Three-photon Rabi model with a Kerr term: third level of a sector

A doublet (σz = ±1, σ₊ = σ₋† = |↑⟩⟨↓|) couples to an untruncated oscillator a. In units of a's quantum,
H = a†a + 2.5σz + 0.05a†²a² + 0.15(a³ + a†³)(σ₊ + σ₋).
Enclose the third-lowest eigenvalue E among the states that H connects to |1,↓⟩ (one quantum).

Bounds are rounded outwards (lower ones down, upper ones up). Gaps and percentage errors come from the printed numbers.

a³σ₊ annihilates |1,↓⟩, and a†³σ₊ and a†³σ₋ alternately generate |1,↓⟩, |4,↑⟩, |7,↓⟩, |10,↑⟩, |13,↓⟩, …. In this chain d(n) = ⟨n|H|n⟩ and β(n) = ⟨n−1|H|n⟩², counting sites from 0.
|6j+1,↓⟩: d(2j) = (6j+1) − 2.5 + 0.05(6j+1)(6j) = 1.8j² + 6.3j − 1.5, β(2j) = 0.0225(6j+1)(6j)(6j−1).
|6j+4,↑⟩: d(2j+1) = (6j+4) + 2.5 + 0.05(6j+4)(6j+3) = 1.8j² + 8.1j + 7.1, β(2j+1) = 0.0225(6j+4)(6j+3)(6j+2).
Thus d = −1.5, 7.1, 6.6, 17, 18.3, 30.5, 33.6, 47.6, … and β = 0, 0.54, 4.725, 16.2, 38.61, 75.6, 130.815, 207.9, ….

For any weight q > 0, a link can lower the energy by at most qψ(n)² + (β/q)ψ(n−1)², by a completed square. So H ≥ diag R, with R(n) = d(n) − q(n) − β(n+1)/q(n+1) and q(0) = 0. For the tail, q(2j) = 0.04(6j+1)(6j) and q(2j+1) = 0.04(6j+4)(6j+3) give
R(2j) = 1.8j² + 6.3j − 1.5 − 0.04(6j+1)(6j) − 0.5625(6j+2) = 0.36j² + 2.685j − 2.625,
R(2j+1) = 1.8j² + 8.1j + 7.1 − 0.04(6j+4)(6j+3) − 0.5625(6j+5) = 0.36j² + 3.045j + 3.8075.
Beyond site 11, R(n) ≥ R(12) = 26.445 ≥ x = 7.779, so there the pivots of H − x, eliminated inwards by p(n) = d(n) − x − β(n+1)/p(n+1), are at least q(n). From q(12) = 53.28, rounding down:
p(11): 84.821 − 1048.95/53.28 → 65.133
p(10): 67.221 − 807.84/65.133 → 54.818
p(9): 60.521 − 606.825/54.818 → 49.451
p(8): 44.721 − 442.26/49.451 → 35.777
p(7): 39.821 − 310.5/35.777 → 31.142
p(6): 25.821 − 207.9/31.142 → 19.145
p(5): 22.721 − 130.815/19.145 → 15.888
p(4): 10.521 − 75.6/15.888 → 5.762
p(3): 9.221 − 38.61/5.762 → 2.52
p(2): −1.179 − 16.2/2.52 → −7.608
p(1): −0.679 + 4.725/7.608 → −0.058
p(0): −9.279 + 0.54/0.058 → 0.031
With two negative pivots, Sylvester's law of inertia allows at most two levels below x, so E ≥ 7.779.

Cutting the chain after site 11 can only raise each level (Ritz). At x = 7.781, rounding up:
p(11): 84.819 → 84.819
p(10): 67.219 − 807.84/84.819 → 57.695
p(9): 60.519 − 606.825/57.695 → 50.002
p(8): 44.719 − 442.26/50.002 → 35.875
p(7): 39.819 − 310.5/35.875 → 31.164
p(6): 25.819 − 207.9/31.164 → 19.148
p(5): 22.719 − 130.815/19.148 → 15.888
p(4): 10.519 − 75.6/15.888 → 5.761
p(3): 9.219 − 38.61/5.761 → 2.518
p(2): −1.181 − 16.2/2.518 → −7.614
p(1): −0.681 + 4.725/7.614 → −0.06
p(0): −9.281 + 0.54/0.06 → −0.281
Three are negative, so E < 7.781.

Likewise, with more digits and enough sites to converge, for levels 1 to 4:
level | uncoupled | lower | upper
1 | −1.5 | −1.5675 | −1.5674
2 | 6.6 | 3.6382 | 3.6383
3 | 7.1 | 7.7793 | 7.7794
4 | 17 | 9.9540 | 9.9541
Levels 3 and 4 stay at least 2.17 apart.

Levels 2 to 4 have the mean spacing D ≈ 3.16. Each row is a separate certificate, whose pivots keep more digits than the worked ones.
last site kept | lower (pivots) | upper (chain cut there) | gap/D | time
2 | 4.18 (tail) | 9.07 | 1.5 | 6 ms
4 | 6.90 | 8.15 | 0.40 | 6 ms
6 | 7.66 | 7.85 | 0.060 | 7 ms
9 | 7.7784 | 7.7806 | 7.0e-4 | 7 ms
12 | 7.779338 | 7.779354 | 5.1e-6 | 7 ms
15 | 7.779345028 | 7.779345077 | 1.6e-8 | 6 ms
(tail): set by the least R further out.

The uncertified eigenvector's largest weights are 61% on |4,↑⟩, 15% on |13,↓⟩ and 13% on |10,↑⟩, with ⟨a†a⟩ ≈ 7.07 and ⟨σz⟩ ≈ 0.565. Second-order perturbation theory about site 1 gives 7.1 + 0.54/8.6 + 4.725/0.5 ≈ 16.613, which is too high by 280% of D.